The one-dimensional soft-Coulomb model of [Be–H]²⁺

Three electrons on a continuous line repel by w(r) = 1/√(r² + 0.5625), in atomic units. Fixed nuclei of charges 4 and 1 at x = −3 and 3 attract each with v(x) = −4/√((x + 3)² + 0.5625) − 1/√((x − 3)² + 0.5625). E is the lowest doublet, and E′ the lowest quartet. Nuclear repulsion is not included.

Bounds, including those on v and orbital energies, are rounded outwards (lower ones down, upper ones up). Gaps come from the printed numbers.

Cutting the line at ±12 with Neumann conditions can only lower E, and v ≥ −0.510 outside. With one, two or three electrons out there, their repulsion dropped and the rest bounded as below, the energy is at least −7.598 − 0.510 = −8.108, −4.320 − 2 × 0.510 = −5.340 or −3 × 0.510 = −1.530. So a lower bound for |x| < 12 holds on the whole line, up to −8.108.

At the nuclei, v(−3) = −16/3 − 1/√36.5625 = −5.499 and v(3) = −4/√36.5625 − 4/3 = −1.995. Inside the cuts, orbitals 1 to 6 have energies of at least −4.320, −2.590, −1.743, −1.545, −1.253, −0.970. Dropping w gives E ≥ −2 × 4.320 − 2.590 = −11.230.

A preliminary trial state gives E ≤ −8.79. Bazley's inequality w ≥ P[P(w + c)⁻¹P]⁻¹P − c holds for any projection P and shift c > 0. If P keeps the orbital products with energy under the cutoff −8.79 + 3c, all others stay at or above −8.79, and a finite matrix gives the bound. Projected singly, the pairs in the orbitals (1,1,2), even or odd under exchange, would trade means for harmonic means:
pair | number | ⟨w⟩ | 1/⟨1/(w + 0.1)⟩ − 0.1
(1,1) even | 1 | 1.058 | 0.995
(1,2) odd | 1.5 | 0.826 − 0.121 ≈ 0.705 | 0.645
(1,2) even | 0.5 | 0.826 + 0.121 ≈ 0.947 | 0.851
First order is about −11.230 + 1.058 + 1.5 × 0.705 + 0.5 × 0.947 ≈ −8.641. The cutoff −8.49 keeps 15 doublets and gives −8.848. The best trial state's main configurations in the first eight orbitals have these uncertified weights.
orbitals | energy | in that matrix's lowest state | in the best trial state
(1,1,4) | −2 × 4.320 − 1.545 = −10.185 | 0.6295 | 0.7288
(1,1,2) | −2 × 4.320 − 2.590 = −11.230 | 0.2908 | 0.1815
(1,1,3) | −2 × 4.320 − 1.743 = −10.383 | 0.0704 | 0.0745
(1,1,6) | −2 × 4.320 − 0.970 = −9.610 | 0.0039 | 0.0041
(1,2,3) | −4.320 − 2.590 − 1.743 = −8.653 | 0.0037 | 0.0030
(1,3,4) | −4.320 − 1.743 − 1.545 = −7.608 | left out | 0.0023
(1,1,5) | −2 × 4.320 − 1.253 = −9.893 | 0.0001 | 0.0017
all others | – | 0.0016 | 0.0041

Rayleigh–Ritz with walls at ±12 gives upper bounds, and gaps are relative to w's effect, 2.43.
c | cutoff | Neumann states | lower | upper | gap | time
0.1 | −8.49 | 15 | −8.848 | −8.783 | 2.7% | 30 ms
0.5 | −7.29 | 40 | −8.818 | −8.789 | 1.2% | 40 ms
1 | −5.79 | 125 | −8.8045 | −8.7953 | 0.38% | 60 ms
2 | −2.79 | 711 | −8.7992 | −8.7972 | 0.082% | 0.33 s
So −8.7992 ≤ E ≤ −8.7972. Removing electrons in turn (the least spin is lowest, by Lieb–Mattis) leaves [Be–H]³⁺ in [−7.59791, −7.59786], costing 1.19929 to 1.20134, then [Be–H]⁴⁺ in [−4.31914, −4.31913], costing 3.27872 to 3.27878.

The same method encloses the other state.
state | bound without w (inside the cuts) | main orbitals and weight | lower | upper | minus E
lowest quartet | −8.653 | (1,2,4), 88% | −7.40507 | −7.40468 | [1.39213, 1.39452]

Moving the two nuclei gives:
distance | nuclear repulsion | that plus E | E′ − E
5 | 4w(5) = 0.7911 | [−8.1604, −8.1584] | [1.4075, 1.4108]
5.5 | 4w(5.5) = 0.7206 | [−8.1472, −8.1452] | [1.3978, 1.4011]
6 | 4w(6) = 0.66152 | [−8.1377, −8.1356] | [1.39213, 1.39452]
6.5 | 4w(6.5) = 0.6113 | [−8.1327, −8.1286] | [1.3870, 1.3924]
7.5 | 4w(7.5) = 0.5307 | [−8.1275, −8.1231] | [1.3841, 1.3912]
The total rises at each step outwards.